The total spin of the ground state of a Heisenberg magnet on a graph of six sites and ten bonds

Site i has spin sᵢ and spin vector Sᵢ (ħ = 1). How large can the total spin of a ground state be, and how much does a larger spin cost?
  (a) H = 2S₁·S₂ + 2S₁·S₃ + 2S₂·S₃ + 2S₂·S₄ + 2S₂·S₅ + S₃·S₄ + S₃·S₅ + 2S₃·S₆ + 2S₄·S₆ + 2S₅·S₆, with all spins 1
  (b) H = 3S₁·S₂ + 2S₁·S₃ + 2S₂·S₃ + 4S₂·S₄ + 4S₂·S₅ + 4S₃·S₄ + 4S₃·S₅ + 2S₃·S₆ + 3S₄·S₆ + 3S₅·S₆, with all spins 1/2

Bounds are rounded outwards (lower ones down, upper ones up). Percentages come from the rounded numbers as printed.

(a) First take the state with
  S₄ + S₅ (spin 2) and S₂ + S₆ (spin 2) coupled to spin 0, with scalar product −6
  the singlet S₁·S₃ = −2
In a group of sites at its largest spin p, Sᵢ acts as sᵢ/p times the group's spin, and an inner bond gives sᵢsⱼ. A bond between separate factors of the state gives ⟨Sᵢᶻ⟩⟨Sⱼᶻ⟩. This gives ⟨H⟩ = 2·(−2) + 2·(−3/2) + 2·(−3/2) + 2·(−3/2) + 2·(−3/2) = −16.

Over all pairs of a group with total spin S, Σ Sᵢ·Sⱼ = [S(S+1) − Σ sᵢ(sᵢ+1)]/2. Two groups of sites whose spins add up to p and q have, at total spin S, a scalar product of at least [S(S+1) − p(p+1) − q(q+1)]/2. When a block's field μ equals one of its allowed values of S, S(S+1)/2 − μS is least there. A multiplet of spin 3 or more has a member with Σᵢ Sᵢᶻ ≥ 3. On it, write H as the sum of the left sides in
  4(−S₁ᶻ) ≥ −4
  S₂·(S₄ + S₅) − 2(S₂ + S₄ + S₅)ᶻ ≥ (6 − 2 − 6)/2 − 4 = −5
  (S₂ + S₆)·(S₄ + S₅) − 2(S₂ + S₄ + S₅ + S₆)ᶻ ≥ (6 − 2·6)/2 − 4 = −7
  2[S₁·S₂ + S₁·S₃ + S₂·S₃ − (S₁ + S₂ + S₃)ᶻ] ≥ 2[(2 − 3·2)/2 − 1] = −6
  S₃·S₄ + S₃·S₆ + S₄·S₆ − 2(S₃ + S₄ + S₆)ᶻ ≥ (6 − 3·2)/2 − 4 = −4
  S₃·S₅ + S₃·S₆ + S₅·S₆ − 2(S₃ + S₅ + S₆)ᶻ ≥ −4
  6Σᵢ Sᵢᶻ ≥ 18
The shared terms add up: −4 − 2 + 6 = 0 for S₁ᶻ; 1 + 1 = 2 for S₂·S₄, S₂·S₅, S₄·S₆, S₅·S₆, S₃·S₆; −1·2 − 1·2 − 2 + 6 = 0 for S₂ᶻ; −1·2 − 1·2 − 1·2 + 6 = 0 for S₄ᶻ, S₅ᶻ, S₆ᶻ; −2 − 1·2 − 1·2 + 6 = 0 for S₃ᶻ. So its energy is at least −12.

Every ground state therefore has spin at most 2, and reaching spin 3 costs at least −12 + 16 = 4. Numerically (uncertified) the two energies are −16.342 and −9.287, so that is 57% of the true cost.

(b) First take 4a + 3b − 3c, where a = (1,2)(3,4)(5,6), b = (1,3)(2,5)(4,6), c = (1,6)(2,4)(3,5) are products of singlets (↑↓ − ↓↑)/√2. Between two of them, Sᵢ·Sⱼ is −3/4 or 3/4 times the overlap if their bonds link i to j in an odd or even number of steps, and otherwise 0. So
  ⟨a|H|a⟩ = (3/4)(−3 − 4 − 3) = −15/2
  ⟨a|b⟩ = 1/4, ⟨a|H|b⟩ = (3/16)(−3 − 2 + 2 − 4 − 4 − 4 − 4 + 2 − 3 − 3) = −69/16
  ⟨a|c⟩ = −1/4, ⟨a|H|c⟩ = (−3/16)(−3 − 2 + 2 − 4 − 4 − 4 − 4 + 2 − 3 − 3) = 69/16
  ⟨b|H|b⟩ = (3/4)(−2 − 4 − 3) = −27/4
  ⟨b|c⟩ = −1/4, ⟨b|H|c⟩ = (−3/16)(−3 − 2 + 2 − 4 − 4 − 4 − 4 + 2 − 3 − 3) = 69/16
  ⟨c|H|c⟩ = (3/4)(−4 − 4) = −6
and ⟨H⟩ = [16·(−15/2) + 24·(−69/16) − 24·(69/16) + 9·(−27/4) − 18·(69/16) + 9·(−6)]/[16 + 24·(1/4) − 24·(−1/4) + 9 − 18·(−1/4) + 9] = −4155/404 ≤ −10.2846.

If the spins of two groups of sites add up to p ≥ q, the scalar product of their spin vectors is at least −q(p + 1). A multiplet of spin 1 or more has a member with Σᵢ Sᵢᶻ ≥ 1. On it, write H as the sum of the left sides in
  S₄·S₆ − (S₄ + S₆)ᶻ ≥ (2 − 2·(3/4))/2 − 1 = −3/4
  S₅·S₆ − (S₅ + S₆)ᶻ ≥ −3/4
  S₂·(S₁ + S₄ + S₅) ≥ −(1/2)·(5/2) = −5/4
  (S₁ + S₄)·(S₂ + S₃) − (S₁ + S₂ + S₃ + S₄)ᶻ ≥ (2 − 2·2)/2 − 1 = −2
  (S₁ + S₅)·(S₂ + S₃) − (S₁ + S₂ + S₃ + S₅)ᶻ ≥ −2
  (S₄ + S₅)·(S₂ + S₃ + S₆) ≥ −1·(5/2) = −5/2
  S₂·S₃ + S₂·S₄ + S₃·S₄ ≥ (3/4 − 3·(3/4))/2 = −3/4
  S₂·S₃ + S₂·S₅ + S₃·S₅ ≥ −3/4
  S₃·S₄ + S₃·S₆ + S₄·S₆ ≥ −3/4
  S₃·S₅ + S₃·S₆ + S₅·S₆ ≥ −3/4
  2Σᵢ Sᵢᶻ ≥ 2
Here 1 + 1 + 1 = 3 for S₄·S₆, S₅·S₆, S₁·S₂; −1 − 1 + 2 = 0 for S₄ᶻ, S₆ᶻ, S₅ᶻ, S₁ᶻ, S₂ᶻ, S₃ᶻ; 1 + 1 + 1 + 1 = 4 for S₂·S₄, S₂·S₅, S₃·S₄, S₃·S₅; 1 + 1 = 2 for S₁·S₃, S₂·S₃, S₃·S₆. So its energy is at least −41/4 = −10.25.

Every ground state therefore has spin 0, and reaching spin 1 costs at least −41/4 + 4155/404 = 7/202 ≥ 0.0346. Numerically the two energies are −10.347 and −8.308, so that is 1.7% of the true cost.